5 to 104 fermions held together by an exponential well

N identical fermions move in the three-dimensional continuum at zero total momentum, with H = Σpᵢ²/2m + Σv(rᵢⱼ) over all pairs and v(r) = −12 exp(−r). Units are ħ = m = 1. They have three spin states. Bound the bottom E of the spectrum when these hold 2 + 2 + 1, 4 + 4 + 3, 9 + 9 + 8 or 35 + 35 + 34 particles.

Bounds are rounded outwards (lower ones down, upper ones up), with each boson energy in the summary rounded up. Gaps come from the printed numbers.

Pairs. At zero total momentum H is the sum over pairs of ap² + v with a = 2/N (Hall–Post), so an even pair is above that operator's lowest even level, and an odd pair above its lowest odd one (0 if there is none). Even pairs outnumber odd ones by at most Σ(column − row) over the Young diagram whose columns are the spin populations.
Stars. H is also half the sum, over each choice of a central particle, of the others moving independently around it in ap² + v with a = 1/(N − 1) (Lévy-Leblond). They must fill its levels by Pauli's rule. Let Fₙ be the sum of the lowest n states; labels such as 1p count the levels within a partial wave. A spin state with n particles then contributes [(N − n)Fₙ + nFₙ₋₁]/2.
Upper bounds come from determinants of oscillator orbitals, the lowest being exp(−r²/2s), filled in the order x, y, z, xx, xy, xz, yy, …. With Q quanta, their internal kinetic energy is (Q + (3/2)(N − 1))/2s, and their potential energy is a sum of Talmi integrals Iₖ, the means of v in the densities r²ᵏ exp(−r²/2s). As v is concave in r², any tangent α + λr² lies above it, and that solvable problem bounds E from the same side (envelope theory).

N = 2 + 2 + 1. At a = 2/5 the even and odd levels are at least −4.740 and −2.450. The diagram gives 2, so at least 4 of the 10 pairs are odd, and E ≥ 6 × (−4.740) + 4 × (−2.450) ≥ −38.24. At a = 1/4 the lowest states are at or above −5.578 (1s) and −3.414 (1p ×3), so E ≥ 3 F₂ + 4 F₁ = 3 × (−8.992) + 4 × (−5.578) ≥ −49.29. The determinant has Q = 2 and ⟨H⟩ = 4/s + (23/4)I₀ + (7/2)I₁ + (3/4)I₂. At s = 0.2, I₀, I₁, … ≈ −6.1376, −4.8499, −4.0138, so ⟨H⟩ ≈ 20.000 − 55.276 and E ≤ −35.27. The tangent at r = 0.856 has α ≈ −7.280 and λ ≈ 2.978, so E ≤ 10α + 8√(10λ) ≤ −29.14.

N = 4 + 4 + 3. At a = 2/11 the even and odd levels are at least −6.110 and −4.054. The diagram gives −5, so at least 30 of the 55 pairs are odd, and E ≥ 25 × (−6.110) + 30 × (−4.054) ≥ −274.4. At a = 1/10 the lowest states are at or above −7.021 (1s) and −5.192 (1p ×3), so E ≥ 7 F₄ + 8 F₃ + 1.5 F₂ = 7 × (−22.597) + 8 × (−17.405) + 1.5 × (−12.213) ≥ −315.8. The determinant has Q = 8 and ⟨H⟩ = 11.5/s + (79/4)I₀ + (53/2)I₁ + (35/4)I₂. At s = 0.109, I₀, I₁, … ≈ −7.257, −6.095, −5.299, so ⟨H⟩ ≈ 105.5 − 351.2 and E ≤ −245.7. The tangent at r = 0.682 has α ≈ −8.136 and λ ≈ 4.448, so E ≤ 55α + 23√(22λ) ≤ −219.9.

N = 9 + 9 + 8. At a = 1/13 the even and odd levels are at least −7.384 and −5.658. The diagram gives −75, so at least 200 of the 325 pairs are odd, and E ≥ 125 × (−7.384) + 200 × (−5.658) ≥ −2055. At a = 1/25 the lowest states are at or above −8.195 (1s), −6.720 (1p ×3), −5.844 (2s) and −5.541 (1d ×5), so E ≥ 17 F₉ + 18 F₈ + 4 F₇ = 17 × (−56.363) + 18 × (−50.822) + 4 × (−45.281) ≥ −2055. The determinant has Q = 37 and ⟨H⟩ = 37.25/s + (145/2)I₀ + (297/2)I₁ + 8I₂ + (135/2)I₃ + (57/2)I₄. At s = 0.0629, I₀, I₁, … ≈ −8.154, −7.141, −6.420, −5.860, −5.403, so ⟨H⟩ ≈ 592.2 − 2252.5 and E ≤ −1660. The tangent at r = 0.59 has α ≈ −8.614 and λ ≈ 5.637, so E ≤ 325α + 74.5√(52λ) ≤ −1524.

N = 35 + 35 + 34. At a = 1/52 the even and odd levels are at least −8.955 and −7.739. The diagram gives −1648, so at least 3502 of the 5356 pairs are odd, and E ≥ 1854 × (−8.955) + 3502 × (−7.739) ≥ −43705. At a = 1/103 the lowest states are at or above −9.537 (1s), −8.533 (1p ×3), −7.889 (2s), −7.701 (1d ×5), −7.177 (2p ×3), −6.979 (1f ×7), −6.662 (3s), −6.536 (2d ×5) and −6.337 (1g ×9), so E ≥ 69 F₃₅ + 70 F₃₄ + 17 F₃₃ = 69 × (−248.289) + 70 × (−241.952) + 17 × (−235.615) ≥ −38075. The determinant has Q = 311 and ⟨H⟩ = 232.75/s + ⟨V⟩. At s = 0.0264, ⟨H⟩ ≈ 8816 − 41332 and E ≤ −32516. The tangent at r = 0.471 has α ≈ −9.257 and λ ≈ 7.954, so E ≤ 5356α + 465.5√(208λ) ≤ −30646.

Summary. The first bound puts every pair in the even level. The gap is between the best lower bound and the upper one, relative to the size of the lower bound.
N | no Pauli rule | parity | stars | upper bound | gap
2 + 2 + 1 | −47.40 | −38.24 | −49.29 | −35.27 | 7.8% (parity)
4 + 4 + 3 | −336.1 | −274.4 | −315.8 | −245.7 | 10% (parity)
9 + 9 + 8 | −2400 | −2055 | −2055 | −1660 | 19% (stars)
35 + 35 + 34 | −47963 | −43705 | −38075 | −32516 | 15% (stars)
Subtracting the energy of a Gaussian state of as many bosons proves that antisymmetry costs at least −38.24 + 46.87 = 8.63 for N = 5, −274.4 + 334.0 = 59.6 for N = 11, −2055 + 2392 = 337 for N = 26 and −38075 + 47891 = 9816 for N = 104.